A lower bound worked in full for formic anhydride (C₂H₂O₃), (4e, 4o)

The model geometry is planar C2v, with these bond lengths in Å: C1–O1, C2–O3 1.18; C1–O2, C2–O2 1.36; C1–H1, C2–H2 1.10. Angles: C2–O2–C1 123°, O1–C1–O2 128°, H1–C1–O2 107°. Dihedral: C2–O2–C1–O1 0°. H is the Coulomb Hamiltonian of 4 electrons in the 4 natural orbitals of a ¹A₁ CASSCF/cc-pVDZ solution, with 17 inner orbitals (9 a₁, 1 b₁, 7 b₂) kept full.

Orbitals (C2v labels; main atomic weights):
1 (a₂): π(C1–O1, C2–O3); O1/O3 2p 62%, C 2p 38%
2 (b₁): π(C1–O1, C2–O3); O1/O3 2p 70%, C 2p 26%
3 (a₂): π*(C1–O1, C2–O3); C 2p 60%, O1/O3 2p 37%
4 (b₁): π*(C–O); C 2p 58%, O1/O3 2p 28%

With E_pq = Σ_σ a†_pσ a_qσ, and leaving out the constant energy of the nuclei and inner orbitals, H = Σ h_pq E_pq + ½ Σ (pq|rs)(E_pq E_rs − δ_qr E_ps). The integrals below, rounded to whole millihartrees (mEh), define this finite model, whose lower bounds say nothing about the continuum. Those not related to them by permutation symmetry are zero.
h₁₁ = −1529, h₂₂ = −1517, h₃₃ = −1094, h₄₄ = −991, h₁₃ = 108, h₂₄ = 125
(11|11) = 388, (22|22) = 397, (33|33) = 398, (44|44) = 390, (11|22) = 391, (11|33) = 383, (11|44) = 377, (22|33) = 383, (22|44) = 376, (33|44) = 392
(12|12) = 202, (13|13) = 97, (14|14) = 81, (23|23) = 90, (24|24) = 89, (34|34) = 195
(11|13) = −48, (11|24) = −50, (12|14) = −46, (12|23) = −73, (12|34) = 188, (13|22) = −62, (13|24) = 92, (13|33) = −31, (13|44) = −24, (14|23) = 83, (14|34) = −26, (22|24) = −62, (23|34) = −52, (24|33) = −36, (24|44) = −27

Enclose its lowest singlet energy E by a trial state and a certificate short enough to check.

Energy bounds are rounded outwards (lower ones down, upper ones up), and floors on eigenvalues and the certificate's constant are rounded down. Gaps come from the printed energies.

The determinant Φ with occupations |2200⟩ has E₀ = 2h₁₁ + 2h₂₂ + (11|11) + (22|22) + 4(11|22) − 2(12|12) = −4147. These orthogonal functions have its spin:
E₃₁²Φ/2, with coupling to Φ (13|13) = 97, lies −2h₁₁ + 2h₃₃ − (11|11) + (33|33) − 4(11|22) + 4(22|33) + 2(12|12) − 2(23|23) = 1072 above it
E₃₂E₄₁Φ, with squared norm 4 and coupling to Φ −2(13|24) + 4(14|23) = 148
E₄₂²Φ/2, with coupling to Φ (24|24) = 89
E₃₂²Φ/2, with coupling to Φ (23|23) = 90
E₄₁²Φ/2, with coupling to Φ (14|14) = 81
On Φ and these, H − E₀ has the lower triangle [0; 97, 1072; 148, −560, 4790; 89, 0, −560, 1231; 90, 202, −44, 195, 1025; 81, 195, −44, 202, 0, 1244]. The coefficients 1, −0.1, −0.05, −0.08, −0.05, −0.04 give E ≤ −4147 − 32.8369/1.0305 ≤ −4178.86. Full CI, which is numerically exact, gives E ≤ −4210.552, so the correlation energy E₀ − E is 63.552 mEh.

On 4 electrons, H is a sum over pairs of K = (h + h′)/3 + v, where h and h′ act on the pair's two electrons and v is their repulsion. A singlet has on average 3 singlet and 3 triplet pairs. Each costs at least K's lowest eigenvalue for its spin (the D condition). The normalized pair 11 has 2×(−1529)/3 + 388 = −631.3, and 12 has (−1529 − 1517)/3 + 391 ± 202. Here are K's blocks, as rounded lower triangles, each with a floor on its eigenvalues that was proved by exact elimination.
Singlet 11, 13, 22, 24, 33, 44: [−631.3; −17.0, −394.3; 202.0, −103.2, −614.3; −65.1, 271.0, −28.8, −371.0; 97.0, 7.1, 90.0, −73.5, −331.3; 81.0, −36.8, 89.0, 20.7, 195.0, −270.7] ≥ −846.1
Singlet 12, 14, 23, 34: [−422.3; −54.3, −382.0; −99.0, 280.0, −397.3; 175.0, −14.0, −46.3, −108.0] ≥ −674.5
Triplet 12, 14, 23, 34: [−826.3; 37.7, −544.0; −47.0, 96.0, −577.3; 9.0, 38.0, −57.7, −498.0] ≥ −846.2
Triplet 13, 24: [−588.3; 105.0, −549.0] ≥ −675.5
So E ≥ −3×846.1 − 3×846.2 = −5076.9, a gap of 1363% of the correlation energy.

Holes give the Q condition. The full shell has the Fock elements F₁₁ = −1529 + 388 + 2×391 − 202 + 2×383 − 97 + 2×377 − 81 = 781, F₂₂ = −1517 + 397 + 2×391 − 202 + 2×383 − 90 + 2×376 − 89 = 799, F₃₃ = −1094 + 398 + 2×383 − 97 + 2×383 − 90 + 2×392 − 195 = 1238, F₄₄ = −991 + 390 + 2×377 − 81 + 2×376 − 89 + 2×392 − 195 = 1324, F₁₃ = −44 and F₂₄ = −38, and the energy tr(h + F) = −989. Its 4 holes have −F for h and the same repulsion, and form 3 singlet and 3 triplet pairs.
Singlet 11, 13, 22, 24, 33, 44: [−132.7; −47.1, −193.0; 202.0, −103.2, −135.7; −65.1, 271.0, −69.8, −242.7; 97.0, −23.1, 90.0, −73.5, −427.3; 81.0, −36.8, 89.0, −20.3, 195.0, −492.7] ≥ −664.2
Singlet 12, 14, 23, 34: [66.3; −83.3, −243.7; −120.3, 280.0, −206.0; 175.0, −35.3, −75.3, −267.0] ≥ −508.4
Triplet 12, 14, 23, 34: [−337.7; 8.7, −405.7; −25.7, 96.0, −386.0; 9.0, 16.7, −28.7, −657.0] ≥ −663.2
Triplet 13, 24: [−387.0; 105.0, −420.7] ≥ −510.2
So E ≥ −989 − 3×664.2 − 3×663.2 = −4971.2, a gap of 1197%.

Subtracting squares first does better. Let γ_pq = ⟨E_pq⟩ and Γ_pq,rs = Σ_στ ⟨a†_pσ a†_qτ a_sτ a_rσ⟩ = Γ_qp,sr = Γ_rs,pq in a real state, so that ⟨H⟩ = Σ h_pq γ_pq + ½ Σ (pr|qs) Γ_pq,rs. ‖B‖² is ⟨B†B⟩ summed over any spin components, P†_pq = a†_p↑a†_q↓ + a†_q↑a†_p↓ (one term if p = q), and σ_pq = a†_p σ a_q with Pauli's matrices.
s₁ = ‖P†₁₂ − 0.63P†₂₃ − 0.43P†₁₄ + 0.19P†₃₄‖² = 3.2358 − 1.1849γ₁₁ − 1.3969γ₂₂ − 0.433γ₃₃ − 0.221γ₄₄ + 1.4234γ₁₃ + 1.0994γ₂₄ + Γ₁₂,₁₂ + Γ₁₂,₂₁ + 0.1849Γ₁₄,₁₄ + 0.1849Γ₁₄,₄₁ + 0.3969Γ₂₃,₂₃ + 0.3969Γ₂₃,₃₂ + 0.0361Γ₃₄,₃₄ + 0.0361Γ₃₄,₄₃ − 0.86Γ₁₂,₁₄ − 1.26Γ₁₂,₂₃ − 1.26Γ₁₂,₃₂ + 0.38Γ₁₂,₃₄ − 0.86Γ₁₂,₄₁ + 0.38Γ₁₂,₄₃ + 0.5418Γ₁₄,₂₃ + 0.5418Γ₁₄,₃₂ − 0.1634Γ₁₄,₃₄ − 0.1634Γ₁₄,₄₃ − 0.2394Γ₂₃,₃₄ − 0.2394Γ₂₃,₄₃
s₂ = ‖P†₁₁ + 0.98P†₂₂ + 0.21P†₃₃ + 0.19P†₄₄‖² = 2.0406 − γ₁₁ − 0.9604γ₂₂ − 0.0441γ₃₃ − 0.0361γ₄₄ + 0.5Γ₁₁,₁₁ + 0.4802Γ₂₂,₂₂ + 0.02205Γ₃₃,₃₃ + 0.01805Γ₄₄,₄₄ + 0.98Γ₁₁,₂₂ + 0.21Γ₁₁,₃₃ + 0.19Γ₁₁,₄₄ + 0.2058Γ₂₂,₃₃ + 0.1862Γ₂₂,₄₄ + 0.0399Γ₃₃,₄₄
s₃ = ‖P†₁₃ + 0.76P†₂₄ − 0.7P†₁₁ − 0.09P†₃₃‖² = 3.6533 − 1.49γ₁₁ − 0.5776γ₂₂ − 1.0081γ₃₃ − 0.5776γ₄₄ + 1.58γ₁₃ + 0.245Γ₁₁,₁₁ + Γ₁₃,₁₃ + Γ₁₃,₃₁ + 0.5776Γ₂₄,₂₄ + 0.5776Γ₂₄,₄₂ + 0.00405Γ₃₃,₃₃ − 1.4Γ₁₁,₁₃ − 1.064Γ₁₁,₂₄ + 0.063Γ₁₁,₃₃ + 1.52Γ₁₃,₂₄ − 0.18Γ₁₃,₃₃ + 1.52Γ₁₃,₄₂ − 0.1368Γ₂₄,₃₃
s₄ = ‖P†₂₃ + 0.92P†₁₂ + 0.73P†₁₄ + 0.15P†₃₄‖² = 4.8036 − 1.3793γ₁₁ − 1.8464γ₂₂ − 1.0225γ₃₃ − 0.5554γ₄₄ − 2.059γ₁₃ − 1.6432γ₂₄ + 0.8464Γ₁₂,₁₂ + 0.8464Γ₁₂,₂₁ + 0.5329Γ₁₄,₁₄ + 0.5329Γ₁₄,₄₁ + Γ₂₃,₂₃ + Γ₂₃,₃₂ + 0.0225Γ₃₄,₃₄ + 0.0225Γ₃₄,₄₃ + 1.3432Γ₁₂,₁₄ + 1.84Γ₁₂,₂₃ + 1.84Γ₁₂,₃₂ + 0.276Γ₁₂,₃₄ + 1.3432Γ₁₂,₄₁ + 0.276Γ₁₂,₄₃ + 1.46Γ₁₄,₂₃ + 1.46Γ₁₄,₃₂ + 0.219Γ₁₄,₃₄ + 0.219Γ₁₄,₄₃ + 0.3Γ₂₃,₃₄ + 0.3Γ₂₃,₄₃
s₅ = ‖P†₁₃ + 0.77P†₂₄ − 0.71P†₂₂ − 0.06P†₄₄‖² = 3.6935 − γ₁₁ − 1.097γ₂₂ − γ₃₃ − 0.5965γ₄₄ + 1.1858γ₂₄ + Γ₁₃,₁₃ + Γ₁₃,₃₁ + 0.25205Γ₂₂,₂₂ + 0.5929Γ₂₄,₂₄ + 0.5929Γ₂₄,₄₂ + 0.0018Γ₄₄,₄₄ − 1.42Γ₁₃,₂₂ + 1.54Γ₁₃,₂₄ + 1.54Γ₁₃,₄₂ − 0.12Γ₁₃,₄₄ − 1.0934Γ₂₂,₂₄ + 0.0426Γ₂₂,₄₄ − 0.0924Γ₂₄,₄₄
s₆ = ‖σ₃₄ + 0.77σ₁₂ + 0.62σ₄₃‖² = 1.7787γ₂₂ + 1.1532γ₃₃ + 3γ₄₄ − 1.1858Γ₁₂,₁₂ − 0.5929Γ₁₂,₂₁ − 2.7688Γ₃₄,₃₄ − 1.3844Γ₃₄,₄₃ − 0.9548Γ₁₃,₂₄ − 1.9096Γ₁₃,₄₂ − 1.54Γ₁₄,₂₃ − 3.08Γ₁₄,₃₂ − 3.72Γ₃₃,₄₄
s₇ = ‖E₂₄ + 0.17E₃₁ + 0.07E₄₂‖² = 0.0289γ₁₁ + 0.0049γ₂₂ + γ₄₄ + 0.0289Γ₁₃,₃₁ + 1.0049Γ₂₄,₄₂ + 0.34Γ₁₂,₃₄ + 0.0238Γ₁₄,₃₂ + 0.14Γ₂₂,₄₄
s₈ = ‖P†₂₂ − 0.98P†₁₁ − 0.04P†₄₄ + 0.03P†₃₃‖² = 1.9629 − 0.9604γ₁₁ − γ₂₂ − 0.0009γ₃₃ − 0.0016γ₄₄ + 0.4802Γ₁₁,₁₁ + 0.5Γ₂₂,₂₂ + 0.00045Γ₃₃,₃₃ + 0.0008Γ₄₄,₄₄ − 0.98Γ₁₁,₂₂ − 0.0294Γ₁₁,₃₃ + 0.0392Γ₁₁,₄₄ + 0.03Γ₂₂,₃₃ − 0.04Γ₂₂,₄₄ − 0.0012Γ₃₃,₄₄

In ⟨H⟩ − 183.7s₁ − 201s₂ − 73s₃ − 52.4s₄ − 96s₅ − 10.3s₆ − 45.3s₇ − 4s₈, these coefficients change:
constant: −3.2358×183.7 − 2.0406×201 − 3.6533×73 − 4.8036×52.4 − 3.6935×96 − 1.9629×4 ≥ −1885.41
γ₁₁: −1529 + 1.1849×183.7 + 201 + 1.49×73 + 1.3793×52.4 + 96 − 0.0289×45.3 + 0.9604×4 ≈ −830.76
γ₂₂: −1517 + 1.3969×183.7 + 0.9604×201 + 0.5776×73 + 1.8464×52.4 + 1.097×96 − 1.7787×10.3 − 0.0049×45.3 + 4 ≈ −837.66
γ₃₃: −1094 + 0.433×183.7 + 0.0441×201 + 1.0081×73 + 1.0225×52.4 + 96 − 1.1532×10.3 + 0.0009×4 ≈ −794.3
γ₄₄: −991 + 0.221×183.7 + 0.0361×201 + 0.5776×73 + 0.5554×52.4 + 0.5965×96 − 3×10.3 − 45.3 + 0.0016×4 ≈ −890.81
γ₁₃: 216 − 1.4234×183.7 − 1.58×73 + 2.059×52.4 ≈ −52.93
γ₂₄: 250 − 1.0994×183.7 + 1.6432×52.4 − 1.1858×96 ≈ 20.31
Γ₁₁,₁₁: 194 − 0.5×201 − 0.245×73 − 0.4802×4 ≈ 73.69
Γ₁₂,₁₂: 391 − 183.7 − 0.8464×52.4 + 1.1858×10.3 ≈ 175.16
Γ₁₂,₂₁: 202 − 183.7 − 0.8464×52.4 + 0.5929×10.3 ≈ −19.94
Γ₁₃,₁₃: 383 − 73 − 96 = 214
Γ₁₃,₃₁: 97 − 73 − 96 − 0.0289×45.3 ≈ −73.31
Γ₁₄,₁₄: 377 − 0.1849×183.7 − 0.5329×52.4 ≈ 315.11
Γ₁₄,₄₁: 81 − 0.1849×183.7 − 0.5329×52.4 ≈ 19.11
Γ₂₂,₂₂: 198.5 − 0.4802×201 − 0.25205×96 − 0.5×4 ≈ 75.78
Γ₂₃,₂₃: 383 − 0.3969×183.7 − 52.4 ≈ 257.69
Γ₂₃,₃₂: 90 − 0.3969×183.7 − 52.4 ≈ −35.31
Γ₂₄,₂₄: 376 − 0.5776×73 − 0.5929×96 ≈ 276.92
Γ₂₄,₄₂: 89 − 0.5776×73 − 0.5929×96 − 1.0049×45.3 ≈ −55.61
Γ₃₃,₃₃: 199 − 0.02205×201 − 0.00405×73 − 0.00045×4 ≈ 194.27
Γ₃₄,₃₄: 392 − 0.0361×183.7 − 0.0225×52.4 + 2.7688×10.3 ≈ 412.71
Γ₃₄,₄₃: 195 − 0.0361×183.7 − 0.0225×52.4 + 1.3844×10.3 ≈ 201.45
Γ₄₄,₄₄: 195 − 0.01805×201 − 0.0018×96 − 0.0008×4 ≈ 191.2
Γ₁₁,₁₃: −96 + 1.4×73 = 6.2
Γ₁₁,₂₂: 202 − 0.98×201 + 0.98×4 = 8.94
Γ₁₁,₂₄: −92 + 1.064×73 ≈ −14.33
Γ₁₁,₃₃: 97 − 0.21×201 − 0.063×73 + 0.0294×4 ≈ 50.31
Γ₁₁,₄₄: 81 − 0.19×201 − 0.0392×4 ≈ 42.65
Γ₁₂,₁₄: −100 + 0.86×183.7 − 1.3432×52.4 ≈ −12.4
Γ₁₂,₂₃: −146 + 1.26×183.7 − 1.84×52.4 ≈ −10.95
Γ₁₂,₃₂: −124 + 1.26×183.7 − 1.84×52.4 ≈ 11.05
Γ₁₂,₃₄: 184 − 0.38×183.7 − 0.276×52.4 − 0.34×45.3 ≈ 84.33
Γ₁₂,₄₁: −92 + 0.86×183.7 − 1.3432×52.4 ≈ −4.4
Γ₁₂,₄₃: 166 − 0.38×183.7 − 0.276×52.4 ≈ 81.73
Γ₁₃,₂₂: −146 + 1.42×96 = −9.68
Γ₁₃,₂₄: 376 − 1.52×73 − 1.54×96 + 0.9548×10.3 ≈ 127.03
Γ₁₃,₃₃: −62 + 0.18×73 = −48.86
Γ₁₃,₄₂: 166 − 1.52×73 − 1.54×96 + 1.9096×10.3 ≈ −73.13
Γ₁₃,₄₄: −52 + 0.12×96 = −40.48
Γ₁₄,₂₃: 376 − 0.5418×183.7 − 1.46×52.4 + 1.54×10.3 ≈ 215.83
Γ₁₄,₃₂: 184 − 0.5418×183.7 − 1.46×52.4 + 3.08×10.3 − 0.0238×45.3 ≈ 38.61
Γ₁₄,₃₄: −48 + 0.1634×183.7 − 0.219×52.4 ≈ −29.46
Γ₁₄,₄₃: −52 + 0.1634×183.7 − 0.219×52.4 ≈ −33.46
Γ₂₂,₂₄: −124 + 1.0934×96 ≈ −19.03
Γ₂₂,₃₃: 90 − 0.2058×201 − 0.03×4 ≈ 48.51
Γ₂₂,₄₄: 89 − 0.1862×201 − 0.0426×96 − 0.14×45.3 + 0.04×4 ≈ 41.3
Γ₂₃,₃₄: −104 + 0.2394×183.7 − 0.3×52.4 ≈ −75.74
Γ₂₃,₄₃: −72 + 0.2394×183.7 − 0.3×52.4 ≈ −43.74
Γ₂₄,₃₃: −104 + 0.1368×73 ≈ −94.01
Γ₂₄,₄₄: −54 + 0.0924×96 ≈ −45.13
Γ₃₃,₄₄: 195 − 0.0399×201 + 3.72×10.3 + 0.0012×4 ≈ 225.3
Sharing each, unrounded, among its equal moments gives new integrals, and a new K.
Singlet 11, 13, 22, 24, 33, 44: [−406.45; −8.09, −400.99; 8.94, −6.84, −406.88; −10.13, 26.95, −8.67, −354.85; 50.31, −47.02, 48.51, −66.48, −140.99; 42.65, −28.62, 41.30, −27.13, 225.30, −211.48] ≥ −415.84
Singlet 12, 14, 23, 34: [−400.92; −5.02, −239.63; −8.78, 127.22, −321.61; 83.03, −40.28, −56.36, 52.45] ≥ −415.80
Triplet 12, 14, 23, 34: [−361.03; −0.62, −277.85; −2.18, 88.61, −250.99; 1.30, −6.82, −19.38, −350.44] ≥ −361.20
Triplet 13, 24: [−254.38; 100.08, −243.64] ≥ −349.24
So E ≥ −1885.41 − 3×415.84 − 3×361.20 = −4216.53, a gap of 9.4%, and with the short trial state −4216.53 ≤ E ≤ −4178.86.

What each square buys, with the weights optimized afresh each time:
square | E ≥ with those up to it | E ≥ with all but it
s₁ | −4623 | −4698
s₂ | −4338.9 | −4582
s₃ | −4314.1 | −4290.4
s₄ | −4281.3 | −4309.4
s₅ | −4230.8 | −4278.3
s₆ | −4223.4 | −4227.0
s₇ | −4217.5 | −4223.4
s₈ | −4216.3 | −4217.5

A semidefinite program over all squares of aa, a†a† and a†a (DQG) certifies −4210.625 (a gap of 0.11%, in 0.03 s). Adding T1 and T2′, the sums of two squares of cubic operators whose three-electron terms cancel, gives −4210.553 (exact but for rounding).